Raising a lower bound with many small moment matrices: 4 electrons in 4 orbitals of hydrazoic acid with its N1–N2–N3 angle at 145°

Hydrazoic acid (HN₃, SMILES N=[N+]=[N-], with its heavy atoms numbered from the left), with its N1–N2–N3 angle set to 145°. It lies in the xy plane. Bond lengths in Å: N1–N2 1.19; N2–N3 1.12. We keep 4 electrons in 4 localized RHF/6-31G orbitals, and freeze the other 18. Filled in the mean field: 1 = π(N2–N3), 2 = πz(N1–N2). Empty: 3 = π*(N2–N3), 4 = πz*(N1–N2–N3).

Let a_p and b_p remove an up and a down electron from orbital p, and E_pq = a_p†a_q + b_p†b_q. Then H = Σ h_pq E_pq + ½ Σ (pq|rs) (E_pq E_rs − δ_qr E_ps) is defined by these rounded integrals, with h_pq = h_qp and (pq|rs) = (qp|rs) = (rs|pq). Any others are set to zero. That can drop small repulsion integrals, apart from their mean field, which we add to h. With that and the rounding, this H is only a model of the active space. Energies are in millihartree.
h11 = −1973, h22 = −1766, h33 = −1440, h44 = −1513, h13 = −185, h24 = 91
(11|11) = 585, (11|22) = 359, (11|33) = 547, (11|44) = 494, (22|22) = 552, (22|33) = 354, (22|44) = 444, (33|33) = 575, (33|44) = 492, (44|44) = 534
(12|12) = 6, (13|13) = 161, (14|14) = 19, (23|23) = 7, (24|24) = 121, (34|34) = 19
(11|13) = 64, (11|24) = −96, (22|13) = 61, (22|24) = 92, (33|13) = −18, (33|24) = −84, (44|13) = 41, (44|24) = −50
(12|14) = −10, (12|23) = 2, (12|34) = −4, (13|24) = −4, (14|23) = −4, (14|34) = 5, (23|34) = −6

E₀ is the lowest energy of this finite-basis H for 4 electrons with total spin 0. ⟨H⟩ is linear in the moments γ_pq = ⟨E_pq⟩ and Γ(pq|rs) = ⟨E_pq E_rs⟩ − δ_qr γ_ps, the spin-free one- and two-electron reduced density matrices (RDMs). As H is real, we can take the state to be real, with γ_pq = γ_qp and Γ(pq|rs) = Γ(rs|pq) = Γ(qp|sr). Minimizing ⟨H⟩ over all values of the moments that meet a chosen set of necessary conditions is a semidefinite program, and gives a lower bound (the variational 2-RDM method, or bootstrap).

Our operators are the excitations E_pq, the triplet excitations M_pq = √6 b_p†a_q, the singlet pairs S_pq = b_q a_p + b_p a_q, the triplet pairs T_pq = √6 a_q a_p, the hole pairs S† and T†, and c_p = √2 a_p and c†. The square roots only clear fractions. Averaging a state over all directions of its spin leaves γ and Γ unchanged, so we always do so, for trial states too. Then γ and Γ determine the averages of our operators' products. Normal ordering gives
⟨E_pq†E_rs⟩ = δ_pr γ_qs + Γ(qp|rs)
⟨M_pq†M_rs⟩ = 3δ_pr γ_qs − Γ(qp|rs) − 2Γ(qs|rp)
⟨S_pq†S_rs⟩ = Γ(pr|qs) + Γ(ps|qr)
⟨T_pq†T_rs⟩ = Γ(pr|qs) − Γ(ps|qr)
For holes, add 2δ_pq w_rs + 2δ_rs w_pq − δ_ps w_rq − δ_rq w_ps to each Γ(pq|rs), where w = δ − γ.

The N-representability conditions that we impose are:
- Sum rules, two for the number of electrons and one for the total spin: R = Σ γ_pp − 4, R_pq = Σ_r Γ(pq|rr) − 3γ_pq and V_pq = Σ_r Γ(pr|rq) are zero.
- Box bounds: 0 ≤ γ_pp ≤ 2, 0 ≤ Γ(pp|qq) ≤ 4, and any other γ is within ±1 and Γ within ±2.
- ⟨A†A⟩ ≥ 0 for each single operator A above.
- The square O†O has ⟨O†O⟩ ≥ 0 for every real combination O of the operators in a chosen basis, so that their moment matrix ⟨A†B⟩ is positive semidefinite. It has a block for each type of operator, and the constant 1 counts as type E. Complete blocks give the P (S, T), Q (S†, T†) and G (E, M) conditions.

This H is small enough to diagonalize, so we do that first. To make a trial state, we take the main kets of the exact lowest state, and optimize and round their amplitudes. This trial state, which we don't normalize, gives an upper bound. In its kets, pq creates the singlet pair a_p†b_q† + a_q†b_p†, and pp creates a_p†b_p†.
ψ = 200|11 22⟩ − 31|22 33⟩ − 26|11 44⟩ − 7|11 24⟩ + 4|33 44⟩ − 3|13 22⟩ − 3|22 44⟩ + |24 33⟩
Its energy is U ≈ −4957.768, and its correlation energy, counted from its first ket, is 41. The orbitals hold 1.95, 1.96, 0.05 and 0.04 electrons. By the gap we mean U minus the lower bound, and by a gain or loss a rise or fall of the lower bound. We also solve with complete blocks beforehand, and use that bound and E₀ to judge our progress and decide when to stop.

We start with these operators in the basis:
Complete blocks: S, S†, T, T†
The bound is then −4970.04.

Small matrices are cheaper than large ones, so instead of enlarging that basis we now choose small sets of operators of one type, and require each set's own moment matrix to be positive semidefinite. Sets may overlap. A step can start a new set, extend one, or merge two, and its cost is the number of new entries below the diagonal. At each step we look for moves that would rule out the current minimizer, and shortlist them by cheap estimates that use ψ. We try each candidate by solving again, and keep the one that gains most for its cost. Those that we show or work through are picked afterwards: the best of each sort of move, and a random sample of the others. Choices are made before rounding, and ties or very near ties are broken arbitrarily. Gains, losses and computed bounds follow from the rounded gaps, so a very small gain or loss shows as zero. Moments, matrix entries, weights and other diagnostics are each rounded from unrounded values, so they can disagree in the last digits, or show as zero when small. Numbers are computed in floating point unless they are called proved. Proved bounds are rounded outwards, and the windows between them come from the printed numbers, as do percentages. By the minimizer we mean the optimal moments, taken near their analytic centre if they aren't unique.

Step 1, showing only what we keep:
step | gap | choice | cost | gain
1 | 12.27 | start {M13, M31} | 1 | 7.87

The dual solution is a certificate: it writes ⟨H⟩ as the bound plus nonnegative terms, such as weighted squares. A term's slack is its value in ψ, so the slacks add up to the gap and show where the bound, or ψ, falls short. In a tight certificate, an operator's square can therefore have a large weight only if the operator nearly annihilates ψ. A certificate's split into squares isn't unique, so squares that we quote in different places can come from different splits.

Step 2. The gap is 4.40. We try 18 candidates, and show 7.
Terms with most slack, taking at most one from each block: the square of S34 − 0.72 S14 + 0.35 S23 − 0.15 S12 with weight 24 has 1.4; the square of T34 − 0.96 T14 + … with weight 5.9 has 0.6.
candidate | a violated O | ⟨O†O⟩ | in ψ | cost | gain
add M22 to {M13, M31} | M13 + 0.9 M22 − 0.15 M31 | −0.061 | 0.0060 | 2 | 1.19
add M44 to {M13, M31} | M13 − M44 − 0.2 M31 | −0.061 | 0.019 | 2 | 1.27
start {E14, E34} | E14 + 0.8 E34 | −0.028 | 0.024 | 1 | 0.65
start {M11, M13} | M11 − 0.2 M13 | −0.0054 | 0.0016 | 1 | 0.39
start {M11, M31} | M11 − 0.03 M31 | −0.0054 | 0.0014 | 1 | 0.39
start {M11, M44} | M11 − M44 | −0.063 | 0.0085 | 1 | 0.42
start {M22, M33} | M33 − 0.9 M22 | −0.048 | 0.0071 | 1 | 0.35
We start {E14, E34}.

Step 3. The gap is 3.75. We try 18 candidates, and show 8.
candidate | a violated O | ⟨O†O⟩ | in ψ | cost | gain
add M33 to {M13, M31} | M33 + 0.2 M13 | −0.0055 | 0.0016 | 2 | 0.15
add M44 to {M13, M31} | M13 − M44 − 0.15 M31 | −0.036 | 0.0073 | 2 | 0.62
start {M11, M22, M24} | M11 + M22 − 0.3 M24 | −0.043 | 0.0014 | 3 | 0.37
start {M11, M31} | M11 − 0.03 M31 | −0.0051 | 0.0014 | 1 | 0.26
start {M11, M44} | M11 − M44 | −0.040 | 0.0085 | 1 | 0.26
start {M22, M33} | M33 − 0.9 M22 | −0.027 | 0.0071 | 1 | 0.17
start {M24, M44} | M44 + 0.2 M24 | −0.0076 | 0.00047 | 1 | 0.41
start {M42, M44} | M44 + 0.04 M42 | −0.0078 | 0.00016 | 1 | 0.41
We start {M24, M44}.

Step 4. The gap is 3.34. We try 18 candidates, and show 9.
The minimizer has Γ(22|33) = 0.05 (0.09 in ψ) and Γ(11|22) = 3.869 (3.835 in ψ). For A = M22, B = M11 and C = M33,
⟨A†A⟩ = 3γ22 − 3Γ(22|22) = 0.008
⟨A†B⟩ = −Γ(11|22) − 2Γ(12|21) = −0.017, ⟨B†B⟩ = 3γ11 − 3Γ(11|11) = 0.002
⟨A†C⟩ = −Γ(22|33) − 2Γ(23|32) = 0.016, ⟨B†C⟩ = −Γ(11|33) − 2Γ(13|31) = −0.001, ⟨C†C⟩ = 3γ33 − 3Γ(33|33) = 0.003
So O = A + 0.8B − 0.7C has ⟨O†O⟩ = −0.038, against 0.010 in ψ.
candidate | a violated O | ⟨O†O⟩ | in ψ | cost | gain
merge {M13, M31} and {M24, M44} | M13 − 0.8 M44 − 0.4 M24 − 0.2 M31 | −0.049 | 0.015 | 4 | 0.55
add E12 to {E14, E34} | E14 + 0.8 E12 | −0.0087 | 0.029 | 2 | 0.10
add M22 to {M13, M31} | M13 + 0.8 M22 − 0.16 M31 | −0.023 | 0.0047 | 2 | 0.52
add M42 to {M13, M31} | M13 − 0.16 M31 + 0.05 M42 | −0.013 | 0.015 | 2 | 0.37
add M44 to {M13, M31} | M13 − 0.8 M44 − 0.16 M31 | −0.024 | 0.0047 | 2 | 0.52
start {E23, E43} | E23 − 0.8 E43 | −0.0087 | 0.028 | 1 | 0.05
start {E24, E33, E42} | E24 + 0.4 E33 + 0.15 E42 | −0.020 | 0.018 | 3 | 0.31
start {M11, M22} | M11 + 0.8 M22 | −0.021 | 0.0059 | 1 | 0.10
start {M11, M22, M33} | M22 + 0.8 M11 − 0.7 M33 | −0.038 | 0.010 | 3 | 0.10
We add M44 to {M13, M31}.

Step 5. The gap is 2.821. We try 18 candidates, and show 6.
Slack in each block or other part of the certificate, leaving out any that rounds to zero: M 0.06, S 1.35, S† 0.99, T 0.21, T† 0.21.
Terms with most slack: the square of S14 − 0.72 S34 + 0.16 S23 + 0.07 S12 with weight 32 has 1.2; the square of S12† + 0.59 S23† − 0.43 S14† − 0.07 S34† with weight 35 has 0.9.
candidate | a violated O | ⟨O†O⟩ | in ψ | cost | gain
merge {M24, M44} and {M13, M31, M44} | M13 − 0.9 M44 − 0.4 M24 − 0.17 M31 | −0.014 | 0.0038 | 2 | 0.030
add M11 to {M24, M44} | M11 − 0.7 M44 | −0.012 | 0.0048 | 2 | 0.028
add M33 to {M24, M44} | M33 + 0.8 M44 | −0.010 | 0.0059 | 2 | 0.026
add M42 to {M13, M31, M44} | M13 − 0.16 M31 + 0.02 M42 | −0.0024 | 0.0025 | 3 | 0.019
start {E12, E14} | E14 + 0.7 E12 | −0.0032 | 0.022 | 1 | 0.023
start {M11, M22} | M11 + 0.7 M22 | −0.010 | 0.0048 | 1 | 0.010
We start {E12, E14}.

Step 6. The gap is 2.798. We try 18 candidates, and show 8.
candidate | a violated O | ⟨O†O⟩ | in ψ | cost | gain
merge {M24, M44} and {M13, M31, M44} | M13 − 0.8 M44 − 0.4 M24 − 0.17 M31 | −0.013 | 0.0047 | 2 | 0.012
add E21 to {E12, E14} | E14 + 0.8 E12 − 0.2 E21 | −0.0012 | 0.030 | 2 | 0.011
add M33 to {M24, M44} | M44 + 0.9 M33 + 0.3 M24 | −0.012 | 0.0011 | 2 | 0.017
add M24 to {M13, M31, M44} | M13 − 0.8 M44 − 0.4 M24 − 0.17 M31 | −0.013 | 0.0047 | 3 | 0.012
start {M11, M13} | M11 − 0.12 M13 | −0.00032 | 0.00011 | 1 | 0.001
start {M11, M22} | M11 + 0.6 M22 | −0.0035 | 0.0039 | 1 | 0.002
start {M11, M44} | M11 − 0.6 M44 | −0.0031 | 0.0039 | 1 | 0.002
start {M13, M31, M42} | M13 − 0.16 M31 + 0.02 M42 | −0.0020 | 0.0025 | 3 | 0.001
We add M33 to {M24, M44}.

Step 7. The gap is 2.781. We try 18 candidates, and show 6.
The minimizer has Γ(11|24) = −0.08 (−0.12 in ψ; coefficient −192 in ⟨H⟩, counting every term with this moment) and Γ(11|22) = 3.865 (3.835 in ψ). For A = E24, B = E22 and C = E11,
⟨A†A⟩ = γ44 + Γ(24|42) = 0.0440
⟨A†B⟩ = γ24 + Γ(22|24) = −0.1361, ⟨B†B⟩ = γ22 + Γ(22|22) = 3.9132
⟨A†C⟩ = Γ(11|24) = −0.0759, ⟨B†C⟩ = Γ(11|22) = 3.8645, ⟨C†C⟩ = γ11 + Γ(11|11) = 3.8972
So O = A + 0.72B − 0.7C has ⟨O†O⟩ = −0.0029, against 0.10 in ψ.
candidate | a violated O | ⟨O†O⟩ | in ψ | cost | gain
merge {M13, M31, M44} and {M24, M33, M44} | M13 − 0.8 M44 − 0.4 M24 − 0.17 M31 − 0.1 M33 | −0.015 | 0.0045 | 4 | 0.060
add M24 to {M13, M31, M44} | M13 − 0.8 M44 − 0.4 M24 − 0.17 M31 | −0.015 | 0.0047 | 3 | 0.042
add M31 to {M24, M33, M44} | M44 + 0.7 M33 + 0.3 M24 + 0.02 M31 | −0.00071 | 0.00066 | 3 | 0.003
add M42 to {M24, M33, M44} | M24 + 0.6 M33 − 0.14 M42 | −0.00056 | 0.0011 | 3 | 0.004
start {E11, E22, E24} | E24 + 0.72 E22 − 0.7 E11 | −0.0029 | 0.10 | 3 | 0.003
start {M11, M31} | M11 − 0.02 M31 | −0.00041 | 0.00019 | 1 | 0.004
We merge {M13, M31, M44} and {M24, M33, M44}.

Step 8. The gap is 2.721. We try 17 candidates, and show 6.
The minimizer has Γ(12|41) = 0.036 (0.058 in ψ; coefficient −20 in ⟨H⟩) and Γ(12|43) = 0.019 (−0.001 in ψ; coefficient −8 in ⟨H⟩). For A = E12, B = E14 and C = E34,
⟨A†A⟩ = γ22 + Γ(12|21) = 0.0252
⟨A†B⟩ = γ24 + Γ(12|41) = −0.0247, ⟨B†B⟩ = γ44 + Γ(14|41) = 0.0253
⟨A†C⟩ = Γ(12|43) = 0.0194, ⟨B†C⟩ = Γ(14|43) = −0.0156, ⟨C†C⟩ = γ44 + Γ(34|43) = 0.0166
So O = A + 0.6B − 0.6C has ⟨O†O⟩ = −0.0014, against 0.060 in ψ.
candidate | a violated O | ⟨O†O⟩ | in ψ | cost | gain
merge {E14, E34} and {E12, E14} | E12 + 0.6 E14 − 0.6 E34 | −0.0014 | 0.060 | 1 | 0.008
add E12 to {E14, E34} | E12 + 0.6 E14 − 0.6 E34 | −0.0014 | 0.060 | 2 | 0.008
add E21 to {E12, E14} | E12 + 0.9 E14 − 0.4 E21 | −0.0012 | 0.049 | 2 | 0.004
add M11 to {M13, M24, M31, M33, M44} | M11 − 0.02 M31 | −0.0016 | 0.00019 | 5 | 0.065
start {E24, E33, E42} | E24 + 0.5 E33 + 0.15 E42 | −0.023 | 0.026 | 3 | 0.368
start {M11, M13} | M11 − 0.1 M13 | −0.0015 | 0.00003 | 1 | 0.042
We start {E24, E33, E42}.

Step 9. The gap is 2.353. We try 18 candidates, and show 5.
The minimizer has Γ(13|24) = 0.201 (0.00 in ψ; coefficient −8 in ⟨H⟩), γ11 = 1.95, γ22 = 1.96, γ33 = 0.049, Γ(13|13) = −0.305, Γ(13|31) = 0.001, Γ(13|42) = −0.02 and Γ(24|42) = 0.00. For O = E13 + 0.15 E31 − 0.1 E42,
⟨O†O⟩ = [γ33 + Γ(13|31)] + 0.0225[γ11 + Γ(13|31)] + 0.01[γ22 + Γ(24|42)] + 0.3Γ(13|13) − 0.2Γ(13|24) − 0.03Γ(13|42) = 0.0500 + 0.0439 + 0.0196 − 0.0915 − 0.0402 + 0.0006 = −0.0176, against 0.021 in ψ.
candidate | a violated O | ⟨O†O⟩ | in ψ | cost | gain
add the constant to {E24, E33, E42} | E24 + 0.2 E33 + 0.15 E42 + 0.07 | −0.0039 | 0.0049 | 3 | 0.164
add E22 to {E24, E33, E42} | E24 + 0.3 E33 + 0.14 E42 + 0.04 E22 | −0.0053 | 0.0093 | 3 | 0.210
add E44 to {E24, E33, E42} | E24 + 0.4 E33 − 0.2 E44 + 0.14 E42 | −0.0041 | 0.020 | 3 | 0.087
start {E13, E31, E42} | E13 + 0.15 E31 − 0.1 E42 | −0.018 | 0.021 | 3 | 0.071
start {M11, M31} | M11 − 0.02 M31 | −0.0022 | 0.00019 | 1 | 0.096
We start {M11, M31}.

Step 10. The gap is 2.257. We try 14 candidates, and show 6.
candidate | a violated O | ⟨O†O⟩ | in ψ | cost | gain
merge {M13, M24, M31, M33, M44} and {M11, M31} | M11 − M33 − 0.037 M31 | −0.00016 | 0.00043 | 4 | 0.001
add E11 to {E24, E33, E42} | E24 + 0.3 E33 + 0.15 E42 + 0.03 E11 | −0.0043 | 0.0079 | 3 | 0.212
add E13 to {E24, E33, E42} | E24 + 0.3 E33 − 0.2 E13 + 0.16 E42 | −0.00094 | 0.014 | 3 | 0.002
add E22 to {E24, E33, E42} | E24 + 0.2 E33 + 0.14 E42 + 0.04 E22 | −0.0054 | 0.0044 | 3 | 0.269
add E44 to {E24, E33, E42} | E24 + 0.4 E33 − 0.2 E44 + 0.14 E42 | −0.0035 | 0.020 | 3 | 0.079
start {E13, E31, E44} | E13 − 0.4 E44 + 0.16 E31 | −0.012 | 0.012 | 3 | 0.157
We add E22 to {E24, E33, E42}.

Step 11. The gap is 1.988. We try 17 candidates, and show 6.
Terms with most slack: the square of S34 − 0.86 S14 + 0.16 S23 − 0.08 S12 with weight 44 has 1.4.
candidate | a violated O | ⟨O†O⟩ | in ψ | cost | gain
merge {M13, M24, M31, M33, M44} and {M11, M31} | M11 + 0.83 M13 − 0.3 M44 − 0.15 M31 | −0.00020 | 0.00094 | 4 | 0.003
add E31 to {E22, E24, E33, E42} | E24 + 0.14 E42 − 0.1 E31 | −0.0065 | 0.025 | 4 | 0.057
add E44 to {E22, E24, E33, E42} | E24 + 0.14 E42 + 0.1 E33 − 0.1 E44 + 0.04 E22 | −0.00046 | 0.0017 | 4 | 0.047
add M22 to {M11, M31} | (no short one found with round coefficients and a sizeable violation) | – | – | 2 | 0.001
start {E13, E31, E44} | E13 − 0.4 E44 + 0.16 E31 | −0.011 | 0.012 | 3 | 0.142
start {M24, M33, M42} | M24 − 0.8 M33 − 0.14 M42 | −0.0013 | 0.0015 | 3 | 0.001
We start {E13, E31, E44}.

Step 12. The gap is 1.846. We try 18 candidates, and show 7.
The minimizer has Γ(13|24) = 0.316 (0.00 in ψ; coefficient −8 in ⟨H⟩), γ11 = 1.95, γ22 = 1.96, γ33 = 0.049, Γ(13|13) = −0.304, Γ(13|31) = 0.001, Γ(13|42) = −0.01 and Γ(24|42) = 0.00. For O = E13 + 0.2 E31 − 0.2 E42,
⟨O†O⟩ = [γ33 + Γ(13|31)] + 0.04[γ11 + Γ(13|31)] + 0.04[γ22 + Γ(24|42)] + 0.4Γ(13|13) − 0.4Γ(13|24) − 0.08Γ(13|42) = 0.050 + 0.078 + 0.078 − 0.122 − 0.126 + 0.001 = −0.041, against 0.083 in ψ.
candidate | a violated O | ⟨O†O⟩ | in ψ | cost | gain
merge {E22, E24, E33, E42} and {E13, E31, E44} | E13 − E24 + 0.3 E31 − 0.3 E42 − 0.1 E44 | −0.26 | 0.10 | 12 | 0.533
merge {M13, M24, M31, M33, M44} and {M11, M31} | M11 + 0.75 M13 − 0.4 M44 − 0.14 M31 | −0.00039 | 0.0017 | 4 | 0.009
add E11 to {E22, E24, E33, E42} | E24 + 0.17 E22 − 0.14 E11 + 0.13 E42 | −0.00079 | 0.0026 | 4 | 0.062
add E31 to {E22, E24, E33, E42} | E24 − 0.2 E31 + 0.1 E42 | −0.040 | 0.085 | 4 | 0.197
add E33 to {E13, E31, E44} | E13 − 0.2 E44 + 0.16 E31 + 0.1 E33 | −0.00058 | 0.0048 | 3 | 0.020
add E42 to {E13, E31, E44} | E13 + 0.2 E31 − 0.2 E42 | −0.041 | 0.083 | 3 | 0.213
start {E13, E31, E42} | E13 + 0.2 E31 − 0.2 E42 | −0.041 | 0.083 | 3 | 0.133
We add E42 to {E13, E31, E44}.

Step 13, showing only what we keep:
step | gap | choice | cost | gain
13 | 1.633 | start {M24, M31, M42} | 3 | 0.487

We stop here, because the gap meets our target of 1.167. We did try 18 more candidates, which would have gained up to 0.273, but we leave them out. We end with 7 sets and 28 entries, for which the bound is −4958.914 and the gap is 1.146:
set | loss if removed
E14, E34 | 0.000
E12, E14 | 0.000
E22, E24, E33, E42 | 0.449
E13, E31, E42, E44 | 0.842
M13, M24, M31, M33, M44 | 0.262
M11, M31 | 0.207
M24, M31, M42 | 0.487
Merging all the sets of each type would take 66 entries and leave a gap of 0.862.

Completing every block, which gives all of P, Q and G, would leave a gap of 0.802. Adding the T1 and T2 conditions as well, ⟨O†O + OO†⟩ ≥ 0 for every cubic O, would leave 0.171.

For a proof in whole numbers, we take the conditions that we chose, and leave out operators or split blocks wherever that loses little. We then search for whole numbers near their sum-of-squares certificate for 400⟨H⟩, by lattice reduction and simulated annealing, having found nothing good enough for 20⟨H⟩, 40⟨H⟩ or 100⟨H⟩. Each Gram matrix Z below is given by its lower triangle. It is positive semidefinite, since in Gaussian elimination every pivot is positive, and so Σ Z_AB ⟨A†B⟩ ≥ 0.

E24: 22767
E42: 3081 417
E33: 2490 337 277
E22: 798 108 87 28
Pivots: 22767, 0.06, 4.7, 0.01

E13: 30704
E44: −6041 1194
E31: 4827 −950 759
E42: −655 129 −103 14
Pivots: 30704, 5.4, 0.13, 0.02

M44: 9028
M13: −2688 7553
M33: 889 1118 983
M24: 2169 190 373 625
M31: 479 −1143 −146 −9 174
Pivots: 9028, 6753, 612, 0.22, 0.15

M11: 33396
M31: −796 19
Pivots: 33396, 0.03

M24: 33953
M42: −4449 583
M31: 664 −87 13
Pivots: 33953, 0.03, 0.01

S13: 50250
S24: −1600 16328
S33: −14863 −1456 14585
S44: 1000 11666 1646 9990
S22: 400 2087 219 1774 317
S11: −1115 −22 1945 486 80 285
Pivots: 50250, 16277, 9960, 451, 0.16, 0.007

S34: 6044
S14: −3339 1854
S23: 2507 −1394 1052
S12: −290 161 −121 14
Pivots: 6044, 9.4, 3.5, 0.02

S11†: 63719
S24†: −1978 53238
S22†: 520 37221 26475
S33†: 10027 256 481 1584
S44†: 1414 2884 2112 254 199
Pivots: 63719, 53177, 395, 0.06, 0.04

Single squares, with |O|² = O†O: 11365|T24|² + 14886|T24†|²
Sum rules: −354969 R + 93640 R11 + 49042 R13 + 49946 R22 − 77122 R24 + 90428 R33 + 102106 R44 − 4460 V11 + 1842 V13 + 6842 V22 − 8322 V24 − 5094 V33 + 10206 V44
Subtract the averages of all these from 400⟨H⟩. For example, these coefficients of 400⟨H⟩ split as follows:
Γ(11|24): −76800 = 322 (S) − 77122 (sum rules)
Γ(12|21): 2400 = 14 (S) + 2382 (sum rules) + 4 (remainder)
Γ(13|13): 64400 = 9654 (E) + 6858 (M) + 7780 (S) + 40108 (S†)
Γ(22|24): 73600 = 1812 (E) + 8348 (S) + 148884 (S†) − 85444 (sum rules)
Γ(24|24): 48400 = 6162 (E) + 26694 (M) + 7096 (S) + 8448 (S†)
The remainder is −1983576 + 2γ13 − 5γ22 + 4Γ(12|21) + 53Γ(22|44), which by the box bounds is at least −1983596.
So E₀ ≥ −1983596/400. The computed bound was −4958.914, so this shorter proof gives up 0.076.

With the trial state, we have proved −4958.990 ≤ E₀ ≤ −4957.767, a window of 1.223, or 3.0% of ψ's correlation energy. Our earlier diagonalization gave E₀ ≈ −4957.937, so the lower bound is off by 1.053 and the upper by 0.170.